Bounds on the charge gap of a 12-dot piece of the square lattice in the extended Hubbard model

The dots, with one orbital each, lie on a square grid:

     1   2   3   4
 5   6       7   8
 9  10  11  12

The 14 nearest-neighbour bonds are 1–2–3–4, 5–6, 7–8, 9–10–11–12, 1–6, 3–7, 4–8, 5–9, 6–10 and 7–12. The Hamiltonian is H = −t Σ hᵢⱼ + U Σ nᵢ↑nᵢ↓ + Σ Vᵢⱼnᵢnⱼ, where hᵢⱼ = Σσ (c†ᵢσ cⱼσ + h.c.) hops along a bond. Here t = 1 and U = 4, so energies are in units of t. The last sum has each pair of dots once. At r spacings apart, Vᵢⱼ is 2/r rounded to 0.01.

E(N) is the lowest energy of this finite lattice model with N electrons and any spin. We bound Δ = E(13) + E(11) − 2E(12).

Bounds are rounded outwards (lower ones down, upper ones up). Differences and percentages come from the printed numbers.

The one-electron levels are ±2.4142, ±2.1701, ±1.4812, ±1, ±0.4142 and ±0.3111, so 12 free electrons close a shell below a gap of 0.6222. Dot by dot, the frontier orbitals are (0.20, −0.20, −0.26, 0.38, −0.38, 0.26, −0.26, 0.38, −0.38, 0.26, 0.20, −0.20) at −0.3111 and (0.20, 0.20, −0.26, −0.38, −0.38, −0.26, 0.26, 0.38, 0.38, 0.26, −0.20, −0.20) at 0.3111. The interaction alone is least for occupations such as 111210011111, 111210012111 and 211210012111, with 11, 12 and 13 electrons.

energy | N = 11 | N = 12 | N = 13 | second difference
free electrons | −15.2705 | −15.5816 | −15.2705 | 0.6222
least interaction energy | 60.03 | 73.24 | 88 | 1.55
best determinant found (upper bounds) | 50.548 | 63.903 | 78.611 | 1.353
Lanczos vector (upper bounds) | 49.872 | 63.114 | 77.915 | 1.559

The Lanczos vectors have spins 1/2, 0 and 1/2. To prove Δ > 0, lower bounds on E(11) and E(13) must add up to more than 2×(63.114) = 126.228. For each N we minimize ⟨H⟩ over moments for which ⟨A†B⟩ is a positive semidefinite matrix and ⟨A†(Σnᵢ − N)⟩ = 0, averaging over the symmetry (1↔12, 2↔11, 3↔10, 4↔9, 5↔8, 6↔7), and verify the dual solution in interval arithmetic. For N = 11 and 13 every multiplet has a member with total Sᶻ = ½, so that is fixed too. Rung 0 draws A and B from 1, cᵢσ, nᵢ, nᵢ↑nᵢ↓, cᵢ↑cᵢ↓ and the spins Sᵢ, and each later rung adds a family, all together with adjoints, spin-rotated images and i ↔ j.

rung | added | most moments | seconds | E(11) ≥ | E(12) ≥ | E(13) ≥ | Δ ≥ | Δ ≤
0 | – | 468 | 0.4 | 45.469 | 58.831 | 74.070 | −6.689 | 10.125
1 | nᵢ↓cᵢ↑ on the 12 dots | 672 | 0.6 | 47.550 | 60.880 | 75.791 | −2.887 | 6.027
2 | c†ᵢσ cⱼσ′ and cᵢσ cⱼσ′ on the 14 bonds | 2108 | 13 | 48.544 | 61.868 | 76.809 | −0.875 | 4.051
3 | Sᶻᵢcⱼ↑ + S⁻ᵢcⱼ↓ on the 14 bonds | 2966 | 22 | 48.943 | 62.230 | 77.123 | −0.162 | 3.327
4 | nᵢcⱼ↑ on the 14 bonds | 4424 | 75 | 49.141 | 62.474 | 77.346 | 0.259 | 2.839

Rung 4 is the first to prove Δ > 0. By the last, 12 electrons are favoured over both 11 and 13 for every chemical potential between 63.114 − 49.141 = 13.973 and 77.346 − 63.114 = 14.232. The last brackets on the three energies are 0.731, 0.640 and 0.569 wide, which makes that on Δ 2.580 wide, or 165% of the trial states' |Δ|.

Rung 3 gives these bounds when it is told less about the sector.

rung 3 with | E(11) ≥ | E(12) ≥ | E(13) ≥ | Δ ≥ | Δ ≤
no condition on Sᶻ | 48.907 | 62.230 | 77.061 | −0.260 | 3.327
only ⟨Σnᵢ⟩ = N | 48.907 | 62.230 | 77.061 | −0.260 | 3.327

These are some of the last rung's uncertified moments, with the symmetry-averaged trial states' in brackets.

moment | N = 11 | N = 12 | N = 13
⟨n₁⟩ | 1.124 (1.177) | 1.200 (1.214) | 1.285 (1.312)
⟨n₂⟩ | 0.806 (0.783) | 0.876 (0.879) | 0.941 (0.927)
⟨n₃⟩ | 0.831 (0.897) | 0.899 (0.917) | 0.954 (0.967)
⟨n₄⟩ | 1.179 (1.153) | 1.300 (1.294) | 1.438 (1.434)
⟨n₅⟩ | 1.061 (1.016) | 1.179 (1.151) | 1.315 (1.336)
⟨n₆⟩ | 0.499 (0.475) | 0.544 (0.545) | 0.567 (0.524)
Σ⟨nᵢ↑nᵢ↓⟩ | 1.733 (1.900) | 2.312 (2.434) | 2.983 (3.200)

Around other electron numbers, rung 2 gives:

N | E(N) ≥ | E(N) ≤ | Δ ≥ | trial Δ | Δ ≤
8 | 17.410 | 18.193 | – | – | –
9 | 26.340 | 27.421 | −0.861 | 1.181 | 3.343
10 | 36.571 | 37.830 | −0.776 | 1.633 | 4.151
11 | 48.544 | 49.872 | −1.305 | 1.200 | 3.856
12 | 61.868 | 63.114 | −0.875 | 1.559 | 4.051
13 | 76.809 | 77.915 | −0.862 | 1.406 | 3.618
14 | 93.100 | 94.122 | −0.390 | 1.526 | 3.570
15 | 111.045 | 111.855 | −0.442 | 1.135 | 2.755
16 | 130.168 | 130.723 | – | – | –